Bottom of the lowest band, from local energies, in a simple cubic lattice with space group P2₁3

A particle in the infinite continuum has H = −∇² + V, where

V = 0.3 C₁ + 0.5 C₂
C₁ = cos(2x + y) − cos(2x − y) + cyclic
C₂ = sin(2x + z) + sin(2x − z) + cyclic

Lengths are in units of a/2π and energies of (2πħ/a)²/2m, for a cube of side a. Reciprocal vectors G = (h, j, l) have integer entries, and |G|² = h² + j² + l². Bound the least energy E₀, which is measured from V's mean. “+ cyclic” adds the two images, under x → y → z → x, of all the terms before it in its sum.

Bounds and percentage ranges are rounded outwards (lower limits down, upper ones up). Percentages come from the printed numbers.

Term by term V ≥ −(0.3×6 + 0.5×6) = −4.8, and subdividing the cell proves V ≥ v = −3.42. To improve on E₀ ≥ −3.42, write H = (∇ + ∇S)†·(∇ + ∇S) + ε, with S real and periodic. Here ε = V + ∇²S − |∇S|² is the local energy of exp(−S). The first term is nonnegative and annihilates exp(−S), so min ε ≤ E₀ ≤ max ε (Barta).

Build S from C₁ and C₂. Each symmetrized wave C below has −∇²C = tC, so its coefficient in ∇Cᵢ·∇Cⱼ is that in CᵢCⱼ times (tᵢ + tⱼ − t)/2.

wave | t | size at most
C₁ | 5 | 6
C₂ | 5 | 6
C₃ = sin(x + y) + sin(x − y) + cyclic | 2 | 6
C₄ = cos 2x + cos 2y + cos 2z | 4 | 3
C₅ = sin 2x cos y sin z + cyclic | 6 | 3
C₆ = sin(3x + y) + sin(3x − y) + cyclic | 10 | 6
C₇ = sin(3x + z) − sin(3x − z) + cyclic | 10 | 6
C₈ = sin 2x sin 2y sin 2z | 12 | 1
C₉ = sin 3x sin 2y cos z + cyclic | 14 | 3
C₁₀ = cos 3x sin y sin 2z + cyclic | 14 | 3
C₁₁ = cos 4x + cos 4y + cos 4z | 16 | 3
C₁₂ = cos 4x sin y cos z + cyclic | 18 | 3
C₁₃ = sin(3x + 3y) + sin(3x − 3y) + cyclic | 18 | 6
C₁₄ = cos(4x + 2y) + cos(4x − 2y) + cyclic | 20 | 6
C₁₅ = cos(4x + 2z) + cos(4x − 2z) + cyclic | 20 | 6

C₁² = 3 − C₄ + 4 C₅ − 4 C₁₀ − C₁₁ + (1/2) C₁₄, so |∇C₁|² = 15 − 3 C₄ + 8 C₅ + 8 C₁₀ + 3 C₁₁ − (5/2) C₁₄
C₁C₂ = −(3/2) C₃ − (1/2) C₆ + (1/2) C₇ − 6 C₈ + 2 C₁₂ + (1/2) C₁₃, so ∇C₁·∇C₂ = −6 C₃ + 6 C₈ − 8 C₁₂ − 2 C₁₃
C₂² = 3 + C₄ + 4 C₅ + 4 C₉ − C₁₁ − (1/2) C₁₅, so |∇C₂|² = 15 + 3 C₄ + 8 C₅ − 8 C₉ + 3 C₁₁ + (5/2) C₁₅

For S = s₁C₁ + s₂C₂, ε has mean −15 s₁² − 15 s₂², and its terms include C₁ times 0.3 − 5 s₁ and C₂ times 0.5 − 5 s₂.

The coefficients 0.06 and 0.1 would make ∇²S cancel V. Taking just that, S = 0.06 C₁ + 0.1 C₂ gives
ε = −0.204 + 0.072 C₃ − 0.0192 C₄ − 0.1088 C₅ − 0.072 C₈ + 0.08 C₉ − 0.0288 C₁₀ − 0.0408 C₁₁ + 0.096 C₁₂ + 0.024 C₁₃ + 0.009 C₁₄ − 0.025 C₁₅.
The waves add up to at most 1.9728 in size, so E₀ ≥ −2.177.

Tuned for the true minimum, S = 0.05 C₁ + 0.082 C₂ gives
ε = −0.13836 + 0.05 C₁ + 0.09 C₂ + 0.0492 C₃ − 0.012672 C₄ − 0.073792 C₅ − 0.0492 C₈ + 0.053792 C₉ − 0.02 C₁₀ − 0.027672 C₁₁ + 0.0656 C₁₂ + 0.0164 C₁₃ + 0.00625 C₁₄ − 0.01681 C₁₅.
Subdivision proves −0.808 ≤ ε ≤ 0.60 everywhere.

Since min ε is concave in S, it can be maximized numerically, and then proved by subdivision. The listed waves join S in order of their terms' sizes in the last ε above. The shortfall is measured from the upper end of −0.2183 ≤ E₀ ≤ −0.2182, which Ritz's method and a Schur complement give in 542 fully symmetric functions (the ground state is positive, so it has that symmetry).

waves in S | rounded coefficients of C₁, C₂ | E₀ ≥ | relative shortfall | time
C₁ and C₂ | 0.050, 0.083 | −0.808 | 270% | 0.1 s
+ C₃, C₅ | 0.050, 0.092 | −0.586 | 169% | 0.9 s
+ C₉, C₁₂, C₁₅ | 0.056, 0.098 | −0.448 | 105% | 2.8 s
+ C₄, C₆, C₇, C₈, C₁₀, C₁₁, C₁₃, C₁₄ | 0.059, 0.097 | −0.339 | 55% | 0.7 s
+ 15 more from the previous row's ε | 0.060, 0.099 | −0.252 | 15% | 1.3 s

Second-order perturbation theory gives −0.3²×3/5 − 0.5²×3/5 ≈ −0.2040, which is provably too high, by 6.5% to 6.6% of |E₀|.

Scale V by λ, and compare the first row's bound and relative shortfall with those of the Schur complement on the 7 functions of least t, which lowers λV among the rest to a floor proved afresh for each λ. Barta's bounds use the unrounded coefficients.

λ | E₀ at most | floor of λV | rounded coefficients in S | Barta | Schur
0.25 | −0.0128008 | −0.854 | 0.015, 0.024 | −0.0617 (382%) | −0.0128050 (0.033%)
1 | −0.2182 | −3.42 | 0.050, 0.083 | −0.808 (270%) | −0.2270 (4.0%)
4 | −4.65 | −13.7 | 0.13, 0.21 | −6.70 (44%) | −9.50 (104%)
16 | −35.4 | −54.7 | 0.29, 0.48 | −38.4 (8.5%) | −57.2 (62%)

Barta's bound is the higher only at λ = 4 and 16.